Ground-state bootstrap of four planar rotors with ferromagnetic coupling

The angles φⱼ have period 2π, and nⱼ = −i ∂/∂φⱼ has no cut-off. H = n₁² + n₂² + n₃² + n₄² + V, with
  V = −cos φ₂ − cos(φ₁ − φ₄) − cos(φ₂ − φ₄) − cos(φ₃ − φ₄).
Bound the ground energy E₀ on both sides.

Bounds are rounded outwards (lower ones down, upper ones up). Gaps and growth factors come from the printed numbers.

The ground state is invariant under (φ₁, φ₂, φ₃, φ₄) → (−φ₁, −φ₂, −φ₃, −φ₄) and (φ₁, φ₃) → (φ₃, φ₁). For an angle θ, write i[H, θ] = 2κm with [θ, m] = i, and V′ = i[m, V]. The stationarity of m sin tθ is the recursion 2κt⟨m cos tθ m⟩ = ⟨V′ sin tθ⟩ − ½κt³⟨cos tθ⟩. For instance, at t = 1:
  θ = φ₁ − φ₄: κ = 2, m = 0.5n₁ − 0.5n₄, V′ = sin(φ₁ − φ₄) + 0.5 sin(φ₂ − φ₄) + 0.5 sin(φ₃ − φ₄)
    ⟨m cos θ m⟩ = (2 − 4⟨cos(φ₁ − φ₄)⟩ + ⟨cos(φ₁ − φ₃)⟩ + ⟨cos(φ₁ − φ₂)⟩ − 2⟨cos(2φ₁ − 2φ₄)⟩ − ⟨cos(φ₁ + φ₂ − 2φ₄)⟩ − ⟨cos(φ₁ + φ₃ − 2φ₄)⟩)/16
  θ = φ₂: κ = 1, m = n₂, V′ = sin φ₂ + sin(φ₂ − φ₄)
    ⟨m cos θ m⟩ = 0.25 − 0.25⟨cos φ₂⟩ + 0.25⟨cos φ₄⟩ − 0.25⟨cos 2φ₂⟩ − 0.25⟨cos(2φ₂ − φ₄)⟩
  θ = φ₂ − φ₄: κ = 2, m = 0.5n₂ − 0.5n₄, V′ = 0.5 sin φ₂ + 0.5 sin(φ₁ − φ₄) + sin(φ₂ − φ₄) + 0.5 sin(φ₃ − φ₄)
    ⟨m cos θ m⟩ = (2 + ⟨cos φ₄⟩ + ⟨cos(φ₁ − φ₂)⟩ − 4⟨cos(φ₂ − φ₄)⟩ + ⟨cos(φ₂ − φ₃)⟩ − ⟨cos(2φ₂ − φ₄)⟩ − ⟨cos(φ₁ + φ₂ − 2φ₄)⟩ − 2⟨cos(2φ₂ − 2φ₄)⟩ − ⟨cos(φ₂ + φ₃ − 2φ₄)⟩)/16

For a real periodic F, H is the local energy ε = (H exp F)/exp F plus a positive form in the operators ∂ⱼ − ∂ⱼF. Take
  F = 0.5 cos φ₂ + 0.3 cos(φ₁ − φ₄) + 0.2 cos(φ₂ − φ₄) + 0.3 cos(φ₃ − φ₄)
  ∂₁F = −0.3 sin(φ₁ − φ₄)
  ∂₂F = −0.5 sin φ₂ − 0.2 sin(φ₂ − φ₄)
  ∂₃F = −0.3 sin(φ₃ − φ₄)
  ∂₄F = 0.3 sin(φ₁ − φ₄) + 0.2 sin(φ₂ − φ₄) + 0.3 sin(φ₃ − φ₄)
  ε = −0.345 − 0.5 cos φ₂ − 0.1 cos φ₄ − 0.4 cos(φ₁ − φ₄) − 0.09 cos(φ₁ − φ₃) − 0.06 cos(φ₁ − φ₂) + 0.125 cos 2φ₂ − 0.6 cos(φ₂ − φ₄) − 0.06 cos(φ₂ − φ₃) − 0.4 cos(φ₃ − φ₄) + 0.1 cos(2φ₂ − φ₄) + 0.09 cos(2φ₁ − 2φ₄) + 0.06 cos(φ₁ + φ₂ − 2φ₄) + 0.09 cos(φ₁ + φ₃ − 2φ₄) + 0.04 cos(2φ₂ − 2φ₄) + 0.06 cos(φ₂ + φ₃ − 2φ₄) + 0.09 cos(2φ₃ − 2φ₄)
A sum of squares proves ε ≥ −2.02, so E₀ ≥ −2.02.

At level L, an operator O combines products of up to L of V's exponentials, and of up to L − 1 with one nⱼ. Every state has ⟨O†O⟩ ≥ 0, and the ground state is stationary and has ⟨O†[H, O]⟩ ≥ 0 too. The least and greatest ⟨H⟩ that they allow bound E₀, by exactly checked semidefinite duals. The gap is from the lower bound to the best trial energy, relative to the energy gained from V, −E₀ ≈ 1.16.

L | operators | lower, from ⟨O†O⟩ alone | lower | upper | gap | seconds
1 | 13 | −1.634 | −1.444 | none | 0.24 | 0.1
2 | 77 | −1.230 | −1.192 | 2.665 | 0.026 | 9

Trial states give E₀ ≤ −0.928 (a product state) and E₀ ≤ −1.162 (all |nⱼ| ≤ 6). With constraints left out at level 2:

restriction | lower | distance from the best trial energy grows by
no exponential multiplies an nⱼ | −1.253 | ×3.0
only multiples of one term's angle | −1.210 | ×1.6
⟨O†[H, O]⟩ ≥ 0 only at level 1, stationarity kept | −1.220 | ×1.9
no product of two exponentials | −1.250 | ×2.9
no new operator uses φ₁ − φ₄ or φ₃ − φ₄ | −1.314 | ×5.1

The constraints bound other means too. The last two columns are uncertified.

mean of | certified at level 2, with ⟨H⟩ ≤ the trial energy | an optimum of ⟨O†O⟩ ≥ 0 at level 1 | product state
cos(φ₁ − φ₄) | [0.41, 0.54] | 0.55 | 0.38
cos(φ₂ − φ₄) | [0.46, 0.59] | 0.59 | 0.52
cos φ₂ | [0.59, 0.71] | 0.69 | 0.72
n₁² | [0.108, 0.201] | 0.13 | 0.16
n₁n₂ | [−0.027, 0.004] | −0.0090 | 0 within 10⁻⁴
n₄² | [0.27, 0.41] | 0.24 | 0.38

The harmonic approximation min V + ½Σω, with min V ≈ −4 and ω ≈ 0.53, 1.41, 1.87, 2.87, gives −0.66, which is provably too high.